Two-electron density-matrix bounds for ClCSi with C–Cl at 2 Å, (5e, 4o)

The model geometry is linear, with these bond lengths in Å: Si–C 1.70; C–Cl 1.64. From there C–Cl is set to 2 Å, the pieces moving rigidly. H is the Coulomb Hamiltonian of 5 electrons in the 4 natural orbitals of a ²B₁ CASSCF/cc-pVDZ solution, with 16 inner orbitals (10 a₁, 3 b₁, 3 b₂) kept full. This finite model is defined by its integrals in double precision, and its lower bounds say nothing about the continuum.

Orbitals (C2v labels; main atomic weights):
1 (b₂): mixed π; Cl 3p 62%, C 2p 19%
2 (a₁): σ(C–Cl); Cl 3p 58%, C 2p 31%
3 (b₁): π(Si–C); C 2p 72%, Si 3p 24%
4 (a₁): σ*(C–Cl); Cl 3p 40%, C 2p 38%

The determinant Φ with occupations |2210⟩ and unpaired spins up lies at −786.1325 hartree. E is H's lowest doublet eigenvalue, in millihartree (mEh) from there, and −E will be called the correlation energy. How closely does each positivity condition bound E, and what does it forbid?

Energy bounds are rounded outwards (lower ones down, upper ones up). The gaps and percentages that follow come from the printed numbers, and are rounded up where marked ≤.

⟨H⟩ is linear in the one- and two-electron density matrices (the moments), so its minimum under conditions that every state obeys is a lower bound, here certified in interval arithmetic. The minimizing moments are called the optimum. With annihilators a, occupations n = a†a and their total N, ⟨B†B⟩ ≥ 0 for any linear combination B of monomials aa (D), a†a† (Q) or a†a (G). With S_z = S = 1/2, the sum rules are ⟨X(N↑ − 3)⟩ = ⟨X(N↓ − 2)⟩ = ⟨XS₊⟩ = 0 for X = 1 or a†a. They fix 3 ↑↑, 6 ↑↓ and 1 ↓↓ electron pairs, and 0, 2 and 1 hole pairs. The 70 distinct moments fill blocks of these sizes.
operators | A₁ | A₂ | B₁ | B₂
D, Q, ΔS_z = 0 | 6 | 2 | 4 | 4
D, Q, ΔS_z = ±1 | 1 | 1 | 2 | 2
G, ΔS_z = 0 | 12 | 4 | 8 | 8
G, ΔS_z = ±1 | 6 | 2 | 4 | 4

H couples Φ by V = 151 mEh to a function with occupations |2012⟩ that lies Δ = 836 above it, so those two alone reach about Δ/2 − √(V² + Δ²/4) = −26. Full CI (5 ²B₁ functions) gives a state Ψ with the leading weights |2210⟩ 0.965, |2012⟩ 0.030, |2111⟩ 0.0041, |0212⟩ 0.00052 and occupations 1.999, 1.936, 1.000, 0.065. Ψ proves E ≤ −28.0676 and is numerically exact, so a lower bound's gap to that is its own slack.

In the ladder, Pauli caps each spin orbital at one electron. An eigenvalue is the least value of a condition's mean square over B with coefficients of norm 1, and the last column has those below −10⁻⁵ of the next two conditions, at each optimum.
conditions | E ≥ | gap | gap over −E | seconds | eigenvalues
D | −684 | 655.9324 | 2337% | 0.02 | Q −1.5, G −3.8
D+Pauli | −528 | 499.9324 | 1781% | 0.02 | Q −0.85, G −2.3
DQ | −35.00 | 6.9324 | 25% | 0.03 | G −0.085
DG | −28.576 | 0.5084 | 1.8% | 0.04 | Q −0.014
DQG | −28.0677 | 0.0001 | ≤ 0.00036% | 0.05 | –

D alone lets orbital 3 [π(Si–C)] hold 2.50 electrons, and Pauli closes 24% of the D gap.

The D+Pauli optimum violates Q, for example on orbital 3 [π(Si–C)]. For B = a†₃↑a†₃↓, B†B = (1−n₃↑)(1−n₃↓) = 1 − n₃↑ − n₃↓ + n₃↑n₃↓ has the rounded mean 0.000 in Ψ, but −0.592 in that optimum. In all, Q closes 99% of the D+Pauli gap. Imposing this inequality alone gives E ≥ −472, or 11% of the gain from Q.

The DQ optimum violates G, for example on orbitals 2 [σ(C–Cl)], 3 [π(Si–C)] and 4 [σ*(C–Cl)]. Take B₁ = a†₄↑a₂↑, B₂ = n₃↓ and B₃ = a†₂↓a₄↓.
rounded mean of | Ψ | DQ
B₁†B₁ = n₂↑(1−n₄↑) = n₂↑ − n₂↑n₄↑ | 0.966 | 0.952
B₂†B₂ = n₃↓ | 0.003 | 0.151
B₃†B₃ = (1−n₂↓)n₄↓ = n₄↓ − n₂↓n₄↓ | 0.031 | 0.046
B₁†B₂ = n₃↓a†₂↑a₄↑ | 0.000 | −0.066
B₁†B₃ = a†₂↑a₄↑a†₂↓a₄↓ = a†₂↑a†₂↓a₄↓a₄↑ | −0.170 | −0.209
B₂†B₃ = n₃↓a†₂↓a₄↓ | 0.000 | −0.068
For B = B₁ + B₂ + 3B₃, the last column gives ⟨B†B⟩ = 0.952 + 0.151 + 9×0.046 − 2×0.066 − 6×0.209 − 6×0.068 = −0.277, against 0.228 in Ψ. In all, G closes 99.999% of the DQ gap. Imposing this 3×3 block alone gives E ≥ −28.653, or 92% of the gain from G. All of G on these 3 orbitals gives E ≥ −28.0839, or 99.8% of that gain.

The DG optimum violates Q, for example on orbitals 1 [mixed π], 2 [σ(C–Cl)] and 4 [σ*(C–Cl)]. Take B₁ = a†₄↑a†₄↓, B₂ = a†₂↑a†₂↓ and B₃ = a†₁↑a†₁↓.
rounded mean of | Ψ | DG
B₁†B₁ = (1−n₄↑)(1−n₄↓) = 1 − n₄↑ − n₄↓ + n₄↑n₄↓ | 0.965 | 0.963
B₂†B₂ = (1−n₂↑)(1−n₂↓) = 1 − n₂↑ − n₂↓ + n₂↑n₂↓ | 0.030 | 0.028
B₃†B₃ = (1−n₁↑)(1−n₁↓) = 1 − n₁↑ − n₁↓ + n₁↑n₁↓ | 0.001 | 0.001
B₁†B₂ = a₄↓a₄↑a†₂↑a†₂↓ = a†₂↑a†₂↓a₄↓a₄↑ | −0.170 | −0.170
B₁†B₃ = a₄↓a₄↑a†₁↑a†₁↓ = a†₁↑a†₁↓a₄↓a₄↑ | −0.022 | −0.045
B₂†B₃ = a₂↓a₂↑a†₁↑a†₁↓ = a†₁↑a†₁↓a₂↓a₂↑ | 0.004 | −0.004
For B = B₁ + 4B₂ + 4B₃, the last column gives ⟨B†B⟩ = 0.963 + 16×0.028 + 16×0.001 − 8×0.170 − 8×0.045 − 32×0.004 = −0.421, against 0.053 in Ψ. In all, Q closes 99.98% of the DG gap. Imposing this 3×3 block alone gives E ≥ −28.0708, or 99.4% of the gain from Q. All of Q on these 3 orbitals gives E ≥ −28.0686, or 99.8% of that gain.

The optima's moments, here and above, are uncertified. In this selection, n with no arrow counts both spins.
rounded mean of | Ψ | DQG | DQ
n₁ | 1.999 | 1.999 | 1.848
n₂ | 1.936 | 1.936 | 1.908
n₃ | 1.000 | 1.000 | 1.150
n₄ | 0.065 | 0.065 | 0.094
a†₄↑a†₄↓a₂↓a₂↑ | −0.170 | −0.170 | −0.209
a†₄↑a†₄↓a₁↓a₁↑ | −0.022 | −0.022 | −0.033

So −28.0677 ≤ E ≤ −28.0676.